Weighted cluster bounds for the Kondo lattice model on the square lattice at n = 1

Spin-½ electrons move on an infinite two-dimensional lattice. Each site i also has a localized spin ½, labelled i′. The bond vectors, in the lattice basis, are (1,0), (0,1). Each site has four bonds.

  H = −Σ_bonds t T_ij + Σ_sites J_K S_i·S_i′,

with T_ij = Σ_σ (c†_iσ c_jσ + h.c.) and S_i the spin at i. Here t = 1 and J_K = 6. There is n = 1 electron per site, and e is the ground-state energy per site. How well do clusters of 2 to 6 sites, and stars, bound e from below?

Bounds are rounded outwards (lower ones down, upper ones up), and levels are rounded down unless marked “about”. Gaps and percentages come from the printed numbers.

Single bonds. Sharing each site's terms equally among its bonds writes H as a sum of two-site operators h.
  2 per cell: h = −T_12 + 1.5(S_1·S_1′ + S_2·S_2′). With N = 0 to 4 electrons the lowest levels are 0, −0.375 − 0.25√37 ≥ −1.8957, −2.7711, −0.375 − 0.25√37 ≥ −1.8957 and 0.
The minima add, so e ≥ 2 × (−2.7711) = −5.5422.

Stars. Give each site its own terms and half of each of its bonds. Its neighbours then enter through a single orbital 2, with hopping ½√(Σt²).
  Σt² = 4 × 1², so h = −T_12 + 6 S_1·S_1′, with lowest levels 0, −2.25 − 0.25√97 ≥ −4.7123, −4.7351, −2.25 − 0.25√97 ≥ −4.7123 and 0 for N = 0 to 4.
So e ≥ −4.7351.

Upper bounds come from trial states. Uncorrelated sites, filled at random so as to minimize just the on-site terms, have energy −4.5. A Fermi sea among frozen local spins (hardly any net spin) gives e ≤ −2.3571. Separate strips holding 4/5 of the bonds, in matrix-product states of bond dimension 120, give e ≤ −4.6781. A gap is the distance from a lower bound to −4.6781, relative to the energy −4.5 + 4.6781 = 0.1781 gained over the uncorrelated sites.

Anderson's clusters. Averaging a ground state over the lattice's symmetries keeps its energy and gives equivalent terms equal means. So if a cluster operator h has the same total coefficient, for each type of term, as one cell of H, then e = ⟨h⟩, which is at least the lowest level λ of h over all sectors of particle number and Sᶻ. Particle–hole symmetry makes a chemical potential unnecessary. A cluster's means refer to the lowest state of h, or to a mixture if there are several. The table gives the lower bound on e when each total is shared equally, and when the shares are optimized. Sites are named by position, so 10 is the site at (1,0).
row | sites | shape | bonds | largest sector | equal weights | optimized | gap | seconds
(a) | 00 01 10 | path | 2 | 56 | −5.2219 | −4.9845 | 172% | <0.1
(b) | 00 01 10 11 | 4-ring | 4 | 346 | −4.9543 | −4.9543 | 155% | <0.1
(c) | 00 01 02 11 | star | 3 | 346 | −5.1229 | −4.8132 | 76% | 0.2
(d) | 00 01 02 10 11 | 4-ring, one dangling site | 5 | 2252 | −4.9544 | −4.8110 | 75% | 2
(e) | 01 10 11 12 21 | star | 4 | 2252 | −5.0734 | −4.7313 | 30% | 1
(f) | 00 01 02 10 11 12 | two 4-rings | 7 | 15184 | −4.8861 | −4.8063 | 72% | 50
(g) | 01 02 10 11 12 21 | 4-ring, two dangling sites | 6 | 15184 | −4.9531 | −4.7307 | 30% | 55
With equal weights (d) and (e) each lose to some smaller cluster. Optimized, (c) with 4 sites beats every equal-weight row. At equal size, optimized (c) beats (b), (e) beats (d) and (g) beats (f) despite having fewer bonds.

Number the sites as listed, from 1. Row (a) has bonds 12 13. Its optimized weights round to
  h = −2(T_12 + T_13)/2 + 5.88 S_1·S_1′ + 0.12(S_2·S_2′ + S_3·S_3′)/2.
With 0, 1, 2, … electrons the lowest levels are about 0.00, −4.82, −4.944, −4.984, −4.944, −4.82, 0.00. The proved minimum gives e ≥ −4.9845.

Row (c) has bonds 12 23 24. Its optimized weights round to
  h = −2(T_12 + T_23 + T_24)/3 + 0.09(S_1·S_1′ + S_3·S_3′ + S_4·S_4′)/3 + 5.91 S_2·S_2′.
The levels are about 0.00, −4.72, −4.771, −4.792, −4.813, −4.792, −4.771, −4.72, 0.00. The proved minimum gives e ≥ −4.8132.

Row (d) has bonds 12 14 23 25 45. Its optimized weights round to
  h = −1.33(T_12 + T_25)/2 − 0.02(T_14 + T_45)/2 − 0.65 T_23 + 0.13(S_1·S_1′ + S_5·S_5′)/2 + 5.86 S_2·S_2′ + 0.01 S_3·S_3′.
The levels are about 0.00, −4.67, −4.75, −4.800, −4.811, −4.811, −4.811, −4.800, −4.75, −4.67, 0.00. The proved minimum gives e ≥ −4.8112. A separate certificate, not shown, has less rounded coefficients, and its own minimum over all particle numbers gives −4.8110.

Row (e) has bonds 13 23 34 35. In its certificate, h is the sum over rows of the coefficient times the average of the operators.
operators | equal share | mean at equal shares (uncertified) | optimized coefficient, rounded
S_i·S_i′, total 6:
  S_1·S_1′, S_2·S_2′, S_4·S_4′, S_5·S_5′ | 4/5 | −0.69 | 0.07
  S_3·S_3′ | 1/5 | −0.52 | 5.93
The terms that leave no choice add −2(T_13 + T_23 + T_34 + T_35)/4.
The levels are about 0.00, −4.66, −4.694, −4.706, −4.719, −4.731, −4.719, −4.706, −4.694, −4.66, 0.00. The proved minimum gives e ≥ −4.7313. Equal weights let ⟨S_3·S_3′⟩ exceed ⟨S_1·S_1′⟩ by 0.17, and the optimum brings both to about −0.71.

Reweighting (e) gains 0.3421, or 87% of its gap at equal weights.

The gap 0.0532 of (e) splits among the terms of H by the difference of their uncertified means:
term | coefficient per site | mean in the bound | in the best trial state | part of the gap
T_ij | −2 | 0.2420 | 0.1782 | 0.1276
S_i·S_i′ | 6 | −0.7079 | −0.7203 | −0.0744

Result: −4.7307 ≤ e ≤ −4.6781, a gap of 30%. The lower bound comes from row (g), by a separate certificate that is not shown.